A one-dimensional cluster ABC with contact forces

The real line holds one particle A of mass 4, one particle B of mass 5 and one particle C of mass 1. H = Σpᵢ²/2mᵢ + Σgᵢⱼδ(xᵢ − xⱼ) over three pairs (ħ = 1), where g(AB) = 0, g(AC) = −1 and g(BC) = −3. Is ABC stable, and where is the bottom E of its spectrum?

Decimal bounds, including those on the margin of stability, are rounded outwards (lower ones down, upper ones up). Percentages come from the printed bounds.

A pair of reduced mass μ has the cusp exp(−κ|x|), with κ = −μg: κ(AB) = 0 × 20/9 = 0, κ(AC) = 1 × 4/5 = 4/5 and κ(BC) = 3 × 5/6 = 5/2. So AC is bound at −½ × 4/5 × 1 = −2/5 and BC is bound at −½ × 5/2 × 3 = −15/4.

Hall–Post: the internal kinetic energy is the sum of the pairs' relative ones with weights (mᵢ + mⱼ)/10, and each weight divides that pair's energy. That gives E ≥ −(2/5)/(1/2) − (15/4)/(3/5) = −141/20 = −7.0500.

Barta: E is at least the least Hψ/ψ of any positive ψ. The product ψ of the three cusps cancels every δ, and decays in each gap at the rate a = Σκ of the pairs spanning it. With vᵢ = −∂ᵢ ln ψ/mᵢ, the three orderings up to reflection have
ordering | a | v | Hψ/ψ = −Σ½mv² | probability
ABC | 4/5, 33/10 | −1/5, −1/2, 33/10 | −2/25 − 5/8 − 1089/200 = −123/20 | 25/66
ACB | 4/5, 5/2 | −1/5, −17/10, 1/2 | −2/25 − 289/200 − 5/8 = −43/20 | 1/2
BAC | 5/2, 33/10 | −1/2, −1/5, 33/10 | −5/8 − 2/25 − 1089/200 = −123/20 | 4/33
The least value, in ABC and BAC, proves E ≥ −123/20 = −6.1500. The probabilities go as 1/Πa, and averaging gives E ≤ −83/20 = −4.1500.

The v need not be a gradient. Squaring ∂ᵢ + mᵢvᵢ proves E ≥ −max Σ½mv² whenever the separation speeds of two neighbours, before and after their exchange, add up to at least −2g: 0 for AB, 2 for AC and 6 for BC. The optimum rounds to this, with v reversed and negated in mirror images.
ordering | v | Σ½mv²
ABC | −0.27, −0.36, 2.9 | 4.6748
ACB | −0.67, −1.83, 0.91 | 4.6425
BAC | −0.36, −0.27, 2.89 | 4.64585
In ABC, for instance, AB has −0.09 + 0.09 = 0 with BAC and BC has 3.26 + 2.74 = 6 with ACB. Hence E ≥ −4.6748.

For an upper bound, let the rate in a gap depend freely on the two groups that it separates: a = 1.5 for A–BC, 3.3 for B–AC and 3 for C–AB.
ordering | probability | v | Σ½mv² | contacts Σga
ABC | 0.4231 | −0.375, −0.3, 3 | 5.006 | −9
ACB | 0.3846 | −0.375, −1.8, 0.66 | 2.990 | −1.5 − 9.9 = −11.4
BAC | 0.1923 | −0.66, 0.075, 3 | 5.600 | −3
The unrounded entries give E ≤ −4.4241, and sums of 3, 8 and 24 such functions give −4.4602, −4.4759 and −4.4822 (0.70 s).

Against E ≤ −4.4822, relative gaps are 57% for Hall–Post, 37% for Barta and 3.9% for the unrounded v, whose bound is −4.6579 (40 ms). Uncertified, the optimum's multipliers (and the trial state) give probability 0.448 (0.430) to ABC, 0.286 (0.359) to ACB and 0.266 (0.211) to BAC, while ⟨δ⟩ is 0.97 (1.22) for AB, 1.54 (1.26) for AC and 2.59 (2.57) for BC.

Thresholds are −15/4 for A + BC, −2/5 for B + AC and 0 for C + AB. So ABC is stable, by at least 0.7322 and at most 0.9079, against A + BC.